Bounds on the lowest ²Σu⁺ and ⁴Σu⁺ levels of Li₂H⁴⁺ (line, R = 1 bohr)

Three electrons move in the continuum around fixed nuclei: Li(1), H and Li(2) lie on a line in that order, with spacing R, where R = 1. In atomic units Ĥ = h₁ + h₂ + h₃ + 1/r₁₂ + 1/r₁₃ + 1/r₂₃, with h = −∇²/2 − 3/r_Li(1) − 1/r_H − 3/r_Li(2). Energies omit the nuclear repulsion, 2·3/1 + 9/2 = 10.5. The point group is D∞h, of whose rotations about the z axis only multiples of 45° are used to sort the states. In each of the sectors ²Σu⁺ (transforming like z) and ⁴Σu⁺, the levels are E₀ ≤ E₁ ≤ …, with each multiplet counted once. Enclose E₀.

Bounds are rounded outwards (lower ones and ρ down, upper ones up). Percentage gaps come from the printed numbers.

The simplest bound unites the centres. With the hydrogen-like g_A = −∇²/2 − 7/r_A, h = (3/7)g_Li(1) + (1/7)g_H + (3/7)g_Li(2), so dropping the repulsion and filling each g's shells gives at least −55.125 for doublets (1s² 2s) and −36.75 for quartets (1s 2s 2p). The states of h below −1.12 are counted by the eigenvalues above 1 of its Birman–Schwinger kernel. Expanding that in 1950 Sturmians, with a bound on the rest, shows that eigenvalue number 32 is at most 0.966, so there are only 31: 6×σg + 5×σu + 4×πu + 2×πg + 2×δg + δu + φu. Gaussian orbitals |i⟩ approximate those, and σg + πg + πu + 2×σu more allow for correlation. Bounds on their residuals prove h ≥ Σ eᵢ|i⟩⟨i| − 1.12(1 − P), where P projects on all 38. These are the main ones used below, with their radius about the centre of charge, their mean inverse distance from each kind of centre (which shows where they sit) and their e:

orbital | √⟨r²⟩ | ⟨1/r_Li(1)⟩ | ⟨1/r_H⟩ | e
1σg | 1.03 | 1.65 | 1.23 | −7.253
1σu | 1.11 | 1.81 | 1.01 | −6.914
2σg | 1.05 | 1.14 | 1.61 | −4.212
1πu | 1.39 | 0.75 | 0.90 | −3.514
3σg | 2.0 | 0.64 | 0.67 | −2.862
1πg | 1.7 | 0.72 | 0.68 | −2.697
2σu | 2.2 | 0.65 | 0.55 | −2.573
1δg | 2.1 | 0.50 | 0.57 | −2.118
4σg | 2.6 | 0.54 | 0.61 | −1.958
5σg | 3.5 | 0.37 | 0.40 | −1.583

Without repulsion a configuration has its bare energy, the sum of its e. Bazley's projection restores part of the repulsion: by Cauchy–Schwarz, 1/r₁₂ is at least the operator that is (Q r₁₂ Q)⁻¹ on a set Q of orbital pairs and 0 elsewhere. One use of it is to split Ĥ into pairs, as half the sum of hᵢ + hⱼ + 2/rᵢⱼ. Each term is then above −13.073 (³Σu⁺) as a triplet and −13.119 (¹Σg⁺) as a singlet. That gives (3/4)(−13.073 − 13.119) ≥ −19.644 for doublets, which have on average 3/2 pairs of each kind, and (3/2)(−13.073) ≥ −19.610 for quartets, whose three pairs are all triplets. With the three projected repulsions kept together, a state with an electron outside P is only known to lie above the other two electrons' bound plus that electron's −1.12. That is a ceiling on the bounds, at −13.712 − 1.12 = −14.832 for doublets and −13.614 − 1.12 = −14.734 for quartets. With all pairs in Q, the sectors with the lowest bounds are:

sector | lowest configuration | bare | configurations | E₀ ≥
²Σu⁺ | (1σg)² 1σu | −7.253 − 7.253 − 6.914 = −21.420 | 1090 | −18.775
²Σg⁺ | 1σg (1σu)² | −7.253 − 6.914 − 6.914 = −21.081 | 1099 | −18.412
²Πu | (1σg)² 1πu | −7.253 − 7.253 − 3.514 = −18.020 | 1555 | −15.890
²Πg | 1σg 1σu 1πu | −7.253 − 6.914 − 3.514 = −17.681 | 1531 | −15.746
²Δg | (1σg)² 1δg | −7.253 − 7.253 − 2.118 = −16.624 | 1131 | −14.917
⁴Σu⁺ | 1σg 1σu 2σg | −7.253 − 6.914 − 4.212 = −18.379 | 453 | −16.276
⁴Πg | 1σg 1σu 1πu | −7.253 − 6.914 − 3.514 = −17.681 | 731 | −15.813
⁴Σg⁺ | 1σg 1σu 2σu | −7.253 − 6.914 − 2.573 = −16.740 | 453 | −15.191
⁴Πu | 1σg 1σu 1πg | −7.253 − 6.914 − 2.697 = −16.864 | 713 | −15.150
⁴Δu | 1σg 1σu 1δg | −7.253 − 6.914 − 2.118 = −16.285 | 515 | −14.822

The next bare energies in ²Σu⁺ are 1σg 1σu 2σg at −18.379, (1σg)² 2σu at −17.079 and 1σg 1σu 3σg at −17.029. The next bare energies in ⁴Σu⁺ are 1σg 1σu 3σg at −17.029, 1σg 1σu 4σg at −16.125 and 1σg 1σu 5σg at −15.750. With Q limited to pairs of the lowest orbitals (33 s in all), the ceiling and the first two levels' bounds are:

orbitals | ²Σu⁺ ceiling | E₀ ≥ | E₁ ≥ | ⁴Σu⁺ ceiling | E₀ ≥ | E₁ ≥
2 | −14.868 | −19.006 | −17.858 | −14.765 | −17.858 | −16.508
3 | −14.858 | −18.948 | −16.489 | −14.746 | −16.489 | −16.425
5 | −14.856 | −18.943 | −16.489 | −14.746 | −16.489 | −16.425
8 | −14.848 | −18.918 | −16.302 | −14.743 | −16.417 | −15.582
12 | −14.848 | −18.896 | −16.177 | −14.740 | −16.388 | −15.477
18 | −14.844 | −18.885 | −16.120 | −14.739 | −16.354 | −15.463
31 | −14.844 | −18.873 | −16.092 | −14.738 | −16.336 | −15.456
34 | −14.837 | −18.843 | −16.085 | −14.737 | −16.327 | −15.444
38 | −14.832 | −18.775 | −15.991 | −14.734 | −16.276 | −15.429

For a normalized ψ of K symmetrized correlated Gaussians, λ = ⟨Ĥ⟩ is an upper bound and r = (Ĥ − λ)ψ is the residual. If λ < ρ ≤ E₁, then (Ĥ − E₀)(Ĥ − ρ) ≥ 0, which gives Temple's E₀ ≥ λ − ‖r‖²/(ρ − λ). Even with half its kinetic energy, h is certified to stay above −13.1. So with T the electrons' kinetic energy and any s > 0, Ĥ + c ≥ (T + s)/2 for c = 39.3 + s/2. Dividing the product by Ĥ + c discounts the residual's short wavelengths, and gives the weighted bound E₀ ≥ λ − μ(ρ + c)/(ρ − λ) for a certified μ ≥ 2⟨r|(T + s)⁻¹|r⟩. Both norms are rounded up far enough to cover the rounding of λ.

²Σu⁺ has ρ = −15.991, s = 10 and c = 44.3:

K | λ | ‖r‖² | μ | Temple's bound | weighted bound | seconds
4 | −18.353 | 48.0 | 0.427 | −38.7 | −23.471 | 0.2
8 | −18.528 | 35.1 | 0.169 | −32.4 | −20.414 | 0.4
16 | −18.596 | 22.5 | 0.0573 | −27.24 | −19.219 | 1.1
32 | −18.620 | 11.8 | 0.0163 | −23.11 | −18.796 | 3.0
64 | −18.6267 | 6.89 | 0.00372 | −21.25 | −18.6667 | 12
128 | −18.62812 | 3.32 | 0.000713 | −19.89 | −18.63578 | 44
256 | −18.62837 | 1.43 | 0.000123 | −19.171 | −18.62970 | 180

In the last row ρ − λ = 2.63737, so the weighted bound subtracts 0.000123·28.309/2.63737 ≤ 0.00133.

⁴Σu⁺ has ρ = −15.429, s = 10 and c = 44.3:

K | λ | ‖r‖² | μ | Temple's bound | weighted bound | seconds
4 | −15.989 | 33.6 | 0.263 | −76.0 | −29.549 | 0.2
8 | −16.129 | 24.1 | 0.133 | −50.6 | −21.615 | 0.6
16 | −16.189 | 15.7 | 0.0480 | −36.9 | −18.013 | 1.5
32 | −16.211 | 9.12 | 0.0134 | −27.9 | −16.706 | 3.3
64 | −16.216 | 4.68 | 0.00284 | −22.17 | −16.321 | 13
128 | −16.2179 | 3.02 | 0.000659 | −20.05 | −16.2421 | 47
256 | −16.21821 | 1.29 | 0.000123 | −17.86 | −16.22271 | 200

In the last row ρ − λ = 0.78921, so the weighted bound subtracts 0.000123·28.871/0.78921 ≤ 0.00450.

Here are the lower bounds together. In brackets is each one's gap to the best upper bound, relative to the ionization energy (the ion's ground energy, from a separate trial function, less this level's upper bound: −13.697 + 18.628 = 4.931 for ²Σu⁺) and the mean electron repulsion (2.098 for ⁴Σu⁺).

method | ²Σu⁺ | ⁴Σu⁺
united centres | −55.125 (740%) | −36.75 (979%)
bare | −21.420 (57%) | −18.379 (103%)
pairs | −19.644 (21%) | −19.610 (162%)
Bazley, 38 orbitals | −18.775 (3.0%) | −16.276 (2.8%)
Temple | −19.171 (11%) | −17.86 (78%)
weighted | −18.62970 (0.027%) | −16.22271 (0.21%)
E₀ ∈ | [−18.62970, −18.62837] | [−16.22271, −16.21821]

⁴Σu⁺ − ²Σu⁺ is in [2.40566, 2.41149], and the first row whose bound on ⁴Σu⁺ proves that order is "bare". Adding 10.5 for the centres puts ²Σu⁺ above −8.130, at least 3.592 above separated ground-state Li⁺ + Li²⁺ + H⁺ (at most −(3 − 5/16)² − 9/2 ≤ −11.722, by a screened 1s² trial function). Adding 10.5 for the centres puts ⁴Σu⁺ above −5.723, at least 3.777 above separated ground-state Li²⁺ + Li²⁺ + H (−9/2 − 9/2 − 1/2 = −9.5). The lowest doublet is ²Σu⁺, as the same methods give ²Σg⁺ ≥ −18.412, ²Πu ≥ −15.890, ²Πg ≥ −15.746 and at least −14.917 in every other sector. The lowest quartet is ⁴Σu⁺, as the same methods give ⁴Πg ≥ −15.813, ⁴Σg⁺ ≥ −15.191, ⁴Πu ≥ −15.150 and at least −14.822 in every other sector. The last trial functions have these means, which are not bounds (Σ runs over the electrons or their pairs, and equivalent centres are averaged):

state | kinetic energy | r₁₂ | Σ1/rᵢⱼ | Σ1/r_Li(1) | Σ1/r_H
²Σu⁺ | 11.456 | 1.58 | 2.644 | 4.886 | 3.414
⁴Σu⁺ | 12.330 | 1.68 | 2.098 | 4.499 | 3.651